Moment hierarchy for the mixed-field Ising antiferromagnet on the frustrated bilayer square-octagon lattice, J = (1, 1, 1, 1, 1), g = 7, h = 2.5

Spins 1/2 with Pauli matrices X, Y, Z sit on the infinite frustrated bilayer square-octagon lattice. Its 2D cell has eight sites (A1 to A8), and A5(0,−1) is A5 shifted by (0,−1) cells. Each cell's 28 bonds form five symmetry classes:
class 1, J₁ = 1: A1–A2, A1–A8, A2–A5, A3–A4, A3–A7, A4–A6, A5–A8, A6–A7 (in a layer, making squares)
class 2, J₂ = 1: A1–A5(0,−1), A2–A8(−1,0), A3–A6(−1,0), A4–A7(0,1) (in a layer, making dimers)
class 3, J₃ = 1: A1–A7, A2–A3, A4–A5, A6–A8 (rungs, making dimers)
class 4, J₄ = 1: A1–A3, A1–A6, A2–A4, A2–A7, A3–A5, A4–A8, A5–A6, A7–A8 (diagonals between the layers, making squares)
class 5, J₅ = 1: A1–A4(0,−1), A2–A6(−1,0), A3–A8(−1,0), A5–A7(0,1) (diagonals between the layers, making dimers)
H = Σ J ZᵢZⱼ − h Σ Xᵢ − g Σ Zᵢ counts each bond once, with g = 7 and h = 2.5. Bound the ground-state energy per site, e.

Bounds and proved ranges are rounded outwards (lower ends down, upper ends up). Gaps and percentages come from the printed numbers.

Let z₁, z₂, z₃, z₄, z₅ be the means of ⟨ZZ⟩ over each class, x that of ⟨X⟩ over the sites and m that of ⟨Z⟩ over the sites. Then e = z₁ + 0.5 z₂ + 0.5 z₃ + z₄ + 0.5 z₅ − 2.5 x − 7m. A site's X term anticommutes with its half of its bonds plus its Z term, of norm 10.5. Their squares add, so e ≥ −√(2.5² + 10.5²) ≥ −10.7936.

Any state bounds e from above. These repeat a unit along the given cell vectors, perhaps with commuting or disjoint gates on top, so that interval arithmetic can evaluate them on the infinite lattice.
optimized unit | repeated by | e ≤
eight unentangled spins | (1,0) (0,1) | −4.9748
eight spins with 28 commuting gates exp(−iθSᶻSᶻ), one a bond, in local axes | (1,0) (0,1) | −5.0337
one 16-site cluster | (1,1) (1,−1) | −5.0267
one 16-site cluster joined by three 4-site gates | (1,1) (1,−1) | −5.0411

The matrix ⟨P†Q⟩ over any list of operators is positive semidefinite in every state. A ground state averaged over symmetries keeps its energy, so entries can be equated under translations and 16 point operations, and many vanish or coincide by spin symmetries and time reversal. Optimizing over the remaining entries, or moments, is a semidefinite program, whose dual certificate is verified in interval arithmetic. The list is centred on A1, with 1 included, and reach is the sum of an operator's sites' distances from the centre, in bonds. For example, with A1, A2, A5(0,−1), A7 as sites 0 to 3, the matrix's real part includes
P \ Q | Z₀ | Z₁ | Z₂ | Z₃ | iY₀
Z₀ | 1 | z₁ | z₂ | z₃ | x
Z₁ | z₁ | 1 | ⟨Z₁Z₂⟩ | z₄ | 0
Z₂ | z₂ | ⟨Z₁Z₂⟩ | 1 | z₅ | 0
Z₃ | z₃ | z₄ | z₅ | 1 | 0
iY₀ | x | 0 | 0 | 0 | 1

rung | operators added (how many) | moments | e ≥ | relative gap to −5.0411 | seconds
1 | X, Y, Z to reach 1 (24); H's own bond strings to reach 1 (7) | 67 | −5.0707 | 0.59% | <0.1
2 | X, Y, Z to reach 2 (54); H's own bond strings to reach 2 (16) | 207 | −5.0564 | 0.30% | 0.1
3 | other Pauli strings on bonds to reach 2 (128) | 1077 | −5.0445 | 0.067% | 2
4 | X, Y, Z to reach 6 (342) | 4453 | −5.0432 | 0.042% | 46

Starting from rung 3's −5.0445, each group of operators is either dropped or extended by one shell, and the extensions' gains were used to choose rung 4:
operators | e ≥ if dropped | next reach (how many) | moments | e ≥ if extended
X, Y, Z | −5.0599 | 3 (102) | 1707 | −5.0434
H's own bond strings | −5.0446 | 3 (40) | 1437 | −5.0444
other Pauli strings on bonds | −5.0564 | not run | – | –
Dropping X, Y, Z costs most, 0.0154 or 453% of that rung's gap. Of the extensions that were run, that of X, Y, Z gains most, 0.0011 or 32% of that rung's gap.

Rung 4 raises the −10.7936 found by hand to −5.0432, with a separate certificate that isn't printed. So −5.0432 ≤ e ≤ −5.0411. Diagonalizing 16 sites with periods (1,1) (1,−1) gives an uncertified −5.0447, which the lower bound rules out for the infinite lattice. Minimizing and maximizing a mean under rung 3 and e ≤ −5.0411 bounds it too.
symmetry-averaged mean | rung 4, uncertified | best trial state | proved range
z₁ | 0.368 | 0.374 | 0.320 to 0.405
z₂ | 0.369 | 0.376 | 0.319 to 0.409
z₃ | 0.389 | 0.391 | not run
z₄ | 0.368 | 0.374 | not run
z₅ | 0.369 | 0.376 | not run
x | 0.740 | 0.741 | not run
m | 0.642 | 0.644 | 0.615 to 0.664
ZZ on A1–A5 (2 steps) | 0.431 | not run | 0.391 to 0.474
ZZ on A1–A4 (2 steps) | 0.431 | not run | 0.391 to 0.474
ZZ on A1–A1(1,0) (3 steps) | 0.409 | not run | 0.331 to 0.458
ZZ on A1–A1(0,1) (3 steps) | 0.407 | not run | not run
ZZ on A1–A5(1,−1) (4 steps) | 0.414 | not run | not run

At other values of g, rung 3 and a state with commuting gates, its repeating unit and angles chosen afresh for each row, give these bounds, beside some of the rung's uncertified means:
g | e ≥ | e ≤ | relative gap | m | ZZ on A1–A5
1 | −3.1725 | −3.1576 | 0.47% | 0.04 | 0.69
3 | −3.3765 | −3.3510 | 0.76% | 0.18 | 0.53
5 | −3.9655 | −3.9234 | 1.1% | 0.42 | 0.34
9 | −6.4834 | −6.4815 | 0.029% | 0.79 | 0.63
11 | −8.1644 | −8.1640 | 0.0049% | 0.88 | 0.78
15 | −11.8755 | −11.8753 | 0.0017% | 0.96 | 0.92